Freezing one spin at a time: a lower bound for a 15-site piece of the square lattice in the attractive Hubbard model

The sites, with one orbital each, lie on a square grid:

 1   2   3   4
 5   6   7   8
     9  10  11  12
            13  14  15

The 20 nearest-neighbour bonds are 1–2–3–4, 5–6–7–8, 9–10–11–12, 13–14–15, 1–5, 2–6, 3–7, 4–8, 6–9, 7–10, 8–11, 11–13 and 12–14. The Hamiltonian is H = −t Σ hᵢⱼ + Σ εᵢnᵢ + U Σ nᵢ↑nᵢ↓, where hᵢⱼ = Σσ (c†ᵢσ cⱼσ + h.c.) hops along a bond. Here t = 1 and U = −2, so energies are in units of t. The site energy εᵢ is 3 on site 9, and 0 elsewhere.

We bound E₀, the lowest energy of this finite lattice model with 14 electrons, from below using only 15×15 matrices.

Bounds are rounded outwards (lower ones down, upper ones up), unless marked “about”. Gaps and percentages come from the printed numbers.

The one-electron levels are −2.928, −2.288, −1.688, −1.171, −0.736, −0.378, 0 (twice), 0.374, 0.546, 0.969, 1.684, 2.256, 2.564 and 3.796, so 14 free electrons leave an open shell, with two in the two orbitals at 0. Minimizing the one-body part and the interaction separately gives about −32.38. From above, the best determinant found gives −25.930 and a matrix-product state of bond dimension 200 gives E₀ ≤ −26.712, a correlation energy of 0.782.

Every multiplet has a state with seven electrons of each spin. Write H = H↑ + H↓, where H↑ has the up spins' one-body terms and half of the interaction. The down electrons don't move in H↑ (a Falicov–Kimball model), so its minimum is found by freezing them on seven sites, lowering those by 1, and filling the lowest seven levels. H↓ has the same minimum. There are 6,435 patterns, in 4,719 symmetry classes, and all were bounded in interval arithmetic in 0.2 s. These are the lowest eight and the highest two. A bond is cut if just one of its ends holds a frozen electron.

frozen on | equivalent patterns | bonds cut | moving electrons there | energy ≥
{1, 3, 6, 8, 10, 11, 15} | 1 | 16 | 5.04 | −13.7679
{1, 3, 6, 8, 10, 14, 15} | 1 | 17 | 5.04 | −13.7634
{1, 3, 6, 8, 10, 11, 14} | 1 | 18 | 5.11 | −13.7511
{1, 3, 6, 8, 10, 12, 15} | 2 | 18 | 5.12 | −13.7441
{1, 3, 6, 8, 10, 12, 14} | 2 | 18 | 5.11 | −13.6943
{1, 3, 6, 8, 10, 12, 13} | 1 | 19 | 5.20 | −13.6759
{1, 3, 6, 7, 8, 10, 15} | 1 | 12 | 4.89 | −13.6683
{1, 2, 3, 6, 8, 10, 15} | 1 | 13 | 4.86 | −13.6653
{1, 2, 3, 4, 7, 8, 9} | 1 | 7 | 3.93 | −12.6216
{2, 3, 4, 7, 9, 11, 14} | 1 | 15 | not unique | −12.6108

With {1, 3, 6, 8, 10, 11, 15} frozen, the filled levels are −3.550, −2.833, −2.134, −1.820, −1.469, −1.108 and −0.855, and the next is 0.000. Before rounding, the filled levels add up to the table's first energy, so E₀ ≥ 2×(−13.7679) = −27.5358. That closes 85% of the distance from −32.38 to the upper bound and leaves 105% of the correlation energy.

Nothing yet makes the frozen and the moving electrons share one density, as the two spins do at Sᶻ = 0 in any multiplet. Adding Σ wᵢ(nᵢ↑ − nᵢ↓) to H↑ and subtracting it from H↓ leaves H unchanged, and keeps the halves mirror images. A moving electron now pays wᵢ and a frozen one −wᵢ. The table gives mean densities per spin and site for the pattern above, each rounded on its own, and tuned values of w, with w₁ = 0.

equivalent sites | frozen | moving | trial state | w
1 | 1 | 0.76 | 0.60 | 0
2 | 0 | 0.28 | 0.46 | 0.09
3 | 1 | 0.71 | 0.54 | −0.01
4 | 0 | 0.25 | 0.41 | 0.02
5 | 0 | 0.24 | 0.44 | 0.07
6 | 1 | 0.76 | 0.63 | 0.07
7 | 0 | 0.30 | 0.40 | 0.07
8 | 1 | 0.73 | 0.55 | −0.02
9 | 0 | 0.05 | 0.04 | 0.48
10 | 1 | 0.77 | 0.64 | 0.11
11 | 1 | 0.54 | 0.48 | 0.08
12, 13 | 0 | 0.24 | 0.39 | 0.11
14 | 0 | 0.37 | 0.49 | 0.08
15 | 1 | 0.76 | 0.54 | 0.06

lowest patterns now | bonds cut | filled levels' sum ≥ | Σw over the pattern | energy ≥
{1, 2, 5, 6, 10, 11, 14} | 11 | −13.1819 | 0.5 | −13.6819
{2, 5, 10, 11, 12, 13, 14} | 9 | −13.0318 | 0.65 | −13.6818
{1, 3, 6, 8, 10, 11, 15} | 16 | −13.3911 | 0.29 | −13.6811
{2, 5, 7, 11, 12, 13, 14} | 12 | −13.0709 | 0.61 | −13.6809
{2, 4, 5, 7, 12, 13, 14} | 14 | −13.1303 | 0.55 | −13.6803
{1, 3, 6, 8, 10, 12, 15} | 18 | −13.3594 | 0.32 | −13.6794

So E₀ ≥ 2×(−13.6819) = −27.3638, and the gap shrinks by 21%, to 83% of the correlation energy. For other U and electron numbers N the same steps give:

U | N | a lowest pattern at w = 0 | bonds cut | E₀ ≥ | with tuned w | E₀ ≤ (determinant)
−4 | 14 | {1, 3, 6, 8, 10, 12, 13} | 19 | −38.499 | −38.257 | −35.757
0.5 | 14 | {2, 4, 5, 7, 9, 12, 13} | 17 | −17.210 | −16.971 | −16.759
2 | 14 | {2, 4, 5, 7, 9, 12, 13} | 17 | −14.439 | −13.545 | −12.192
4 | 14 | {2, 4, 5, 9, 12, 13, 15} | 14 | −12.030 | −10.596 | −8.247
8 | 14 | {2, 4, 5, 9, 12, 13, 15} | 14 | −9.494 | −7.473 | −4.860
16 | 14 | {2, 4, 5, 9, 12, 13, 15} | 14 | −7.396 | −4.869 | −2.780
−2 | 8 | {3, 6, 11, 14} | 14 | −19.823 | −19.403 | −18.622
−2 | 10 | {1, 3, 6, 11, 14} | 16 | −22.926 | −22.507 | −21.489
−2 | 12 | {2, 4, 5, 7, 11, 14} | 18 | −25.553 | −25.208 | −23.908
−2 | 16 | {1, 3, 6, 8, 10, 12, 13, 15} | 20 | −29.849 | −29.259 | −28.134
−2 | 18 | {2, 3, 5, 6, 8, 10, 12, 13, 15} | 17 | −31.195 | −30.596 | −29.649
−2 | 20 | {1, 2, 4, 6, 7, 8, 10, 12, 13, 15} | 14 | −32.261 | −31.705 | −30.934